An exotic atom with one τ⁻, one K⁻ and one μ⁻ around a charge 10

One τ⁻, one K⁻ and one μ⁻, with masses rounded to 17, 14/3 and 1, move in the continuum around a fixed point charge, with Coulomb forces alone: H = Σ (pᵢ²/(2mᵢ) − 10/rᵢ) + Σ 1/rᵢⱼ. Bound the lowest energy E.

Final and intermediate bounds are rounded outwards (lower ones down, upper ones up). Gaps come from the printed bounds.

1. No repulsion. The 1s orbitals have exponents 170, 140/3 and 10 and energies −850, −700/3 and −50, so E ≥ −850 − 700/3 − 50 = −3400/3 ≥ −1133.34.

2. Pair projections. By Cauchy–Schwarz, 1/rᵢⱼ is at least 1/⟨rᵢⱼ⟩ times the projector on both being in 1s. For 1s exponents a and b, ⟨r⟩ = 3/(2a) + 3/(2b) − (3a² + 7ab + 3b²)/(2(a + b)³). With lengths in units of 1/10:
τ⁻K⁻: ⟨r⟩ = 3/34 + 3/(28/3) − (3·17² + 7·17·(14/3) + 3·(14/3)²)/(2·(65/3)³) ≤ 0.3366, and 10/0.3366 ≥ 29.708
τ⁻μ⁻: ⟨r⟩ = 3/34 + 3/2 − (3·17² + 7·17 + 3·1²)/(2·18³) ≤ 1.504, and 10/1.504 ≥ 6.648
K⁻μ⁻: ⟨r⟩ = 3/(28/3) + 3/2 − (3·(14/3)² + 7·(14/3) + 3·1²)/(2·(17/3)³) ≤ 1.544, and 10/1.544 ≥ 6.476
Leaving 1s costs at least 637.5 for τ⁻, 175 for K⁻ and 37.5 for μ⁻. The projectors commute, so it's enough to list the extra energy by how many of each species stay in 1s:
(1, 1, 1): 29.708 + 6.648 + 6.476 = 42.832
(1, 1, 0): 37.5 + 29.708 = 67.208
(1, 0, 1): 175 + 6.648 = 181.648
(0, 1, 1): 637.5 + 6.476 = 643.976
In all other cases the excitations alone cost more than the first row. The least is at (1, 1, 1), so E ≥ −3400/3 + 42.832 ≥ −1090.51.

3. A trial state. The orbital e^(−ar) has ⟨p²⟩ = a² and ⟨1/r⟩ = a, and repels e^(−br) by ab(a² + 3ab + b²)/(a + b)³. Use e^(−170r) for τ⁻, e^(−43r) for K⁻ and e^(−8r) for μ⁻.
τ⁻: 170²/34 − 10·170 = −850
K⁻: 43²/(28/3) − 10·43 ≤ −231.89
μ⁻: 8²/2 − 10·8 = −48
τ⁻K⁻: ⟨1/r⟩ = 170·43·(170² + 3·170·43 + 43²)/213³ ≤ 39.849
τ⁻μ⁻: ⟨1/r⟩ = 170·8·(170² + 3·170·8 + 8²)/178³ ≤ 7.969
K⁻μ⁻: ⟨1/r⟩ = 43·8·(43² + 3·43·8 + 8²)/51³ ≤ 7.638
E ≤ −850 − 231.89 − 48 + 39.849 + 7.969 + 7.638 ≤ −1074.43.

Result: −1090.51 ≤ E ≤ −1074.43. The gap is 27.3% of the trial energy's rise above step 1, 58.91. The trial orbitals correspond to charges of about 10.0 for τ⁻, 9.21 for K⁻ and 8.00 for μ⁻.

Second case. One τ⁻, one K⁻ and one μ⁻, with masses rounded to 17, 14/3 and 1, move in the continuum around a fixed point charge, with Coulomb forces alone: H = Σ (pᵢ²/(2mᵢ) − 12/rᵢ) + Σ 1/rᵢⱼ.

1. No repulsion. The 1s orbitals have exponents 204, 56 and 12 and energies −1224, −336 and −72, so E ≥ −1224 − 336 − 72 = −1632.

2. Pair projections. With lengths in units of 1/12:
τ⁻K⁻: ⟨r⟩ = 3/34 + 3/(28/3) − (3·17² + 7·17·(14/3) + 3·(14/3)²)/(2·(65/3)³) ≤ 0.3366, and 12/0.3366 ≥ 35.650
τ⁻μ⁻: ⟨r⟩ = 3/34 + 3/2 − (3·17² + 7·17 + 3·1²)/(2·18³) ≤ 1.504, and 12/1.504 ≥ 7.978
K⁻μ⁻: ⟨r⟩ = 3/(28/3) + 3/2 − (3·(14/3)² + 7·(14/3) + 3·1²)/(2·(17/3)³) ≤ 1.544, and 12/1.544 ≥ 7.772
Leaving 1s costs at least 918 for τ⁻, 252 for K⁻ and 54 for μ⁻.
(1, 1, 1): 35.650 + 7.978 + 7.772 = 51.4
(1, 1, 0): 54 + 35.650 = 89.65
(1, 0, 1): 252 + 7.978 = 259.978
(0, 1, 1): 918 + 7.772 = 925.772
In all other cases the excitations alone cost more than the first row. The least is at (1, 1, 1), so E ≥ −1632 + 51.4 = −1580.6.

3. A trial state. Use e^(−204r) for τ⁻, e^(−52r) for K⁻ and e^(−10r) for μ⁻.
τ⁻: 204²/34 − 12·204 = −1224
K⁻: 52²/(28/3) − 12·52 ≤ −334.28
μ⁻: 10²/2 − 12·10 = −70
τ⁻K⁻: ⟨1/r⟩ = 204·52·(204² + 3·204·52 + 52²)/256³ ≤ 48.145
τ⁻μ⁻: ⟨1/r⟩ = 204·10·(204² + 3·204·10 + 10²)/214³ ≤ 9.958
K⁻μ⁻: ⟨1/r⟩ = 52·10·(52² + 3·52·10 + 10²)/62³ ≤ 9.522
E ≤ −1224 − 334.28 − 70 + 48.145 + 9.958 + 9.522 ≤ −1560.65.

Result: −1580.6 ≤ E ≤ −1560.65. The gap is 28.0% of the trial energy's rise above step 1, 71.35. The trial orbitals correspond to charges of about 12.0 for τ⁻, 11.1 for K⁻ and 10.0 for μ⁻.

Third case. One τ⁻, one K⁻ and one μ⁻, with masses rounded to 17, 14/3 and 1, move in the continuum around a fixed point charge, with Coulomb forces alone: H = Σ (pᵢ²/(2mᵢ) − 30/rᵢ) + Σ 1/rᵢⱼ.

1. No repulsion. The 1s orbitals have exponents 510, 140 and 30 and energies −7650, −2100 and −450, so E ≥ −7650 − 2100 − 450 = −10200.

2. Pair projections. With lengths in units of 1/30:
τ⁻K⁻: ⟨r⟩ = 3/34 + 3/(28/3) − (3·17² + 7·17·(14/3) + 3·(14/3)²)/(2·(65/3)³) ≤ 0.3366, and 30/0.3366 ≥ 89.12
τ⁻μ⁻: ⟨r⟩ = 3/34 + 3/2 − (3·17² + 7·17 + 3·1²)/(2·18³) ≤ 1.504, and 30/1.504 ≥ 19.94
K⁻μ⁻: ⟨r⟩ = 3/(28/3) + 3/2 − (3·(14/3)² + 7·(14/3) + 3·1²)/(2·(17/3)³) ≤ 1.544, and 30/1.544 ≥ 19.43
Leaving 1s costs at least 5737.5 for τ⁻, 1575 for K⁻ and 337.5 for μ⁻.
(1, 1, 1): 89.12 + 19.94 + 19.43 = 128.49
(1, 1, 0): 337.5 + 89.12 = 426.62
(1, 0, 1): 1575 + 19.94 = 1594.94
(0, 1, 1): 5737.5 + 19.43 = 5756.93
In all other cases the excitations alone cost more than the first row. The least is at (1, 1, 1), so E ≥ −10200 + 128.49 ≥ −10071.6.

3. A trial state. Use e^(−510r) for τ⁻, e^(−136r) for K⁻ and e^(−28r) for μ⁻.
τ⁻: 510²/34 − 30·510 = −7650
K⁻: 136²/(28/3) − 30·136 ≤ −2098.2
μ⁻: 28²/2 − 30·28 = −448
τ⁻K⁻: ⟨1/r⟩ = 510·136·(510² + 3·510·136 + 136²)/646³ ≤ 125.22
τ⁻μ⁻: ⟨1/r⟩ = 510·28·(510² + 3·510·28 + 28²)/538³ ≤ 27.86
K⁻μ⁻: ⟨1/r⟩ = 136·28·(136² + 3·136·28 + 28²)/164³ ≤ 26.51
E ≤ −7650 − 2098.2 − 448 + 125.22 + 27.86 + 26.51 ≤ −10016.6.

Result: −10071.6 ≤ E ≤ −10016.6. The gap is 30.0% of the trial energy's rise above step 1, 183.4. The trial orbitals correspond to charges of about 30.0 for τ⁻, 29.1 for K⁻ and 28.0 for μ⁻. Each particle outside 1s adds at least 298 in step 2, where (1, 1, 0) is the cheapest of all cases, so their mean number in the ground state is at most 55/298 ≤ 0.19.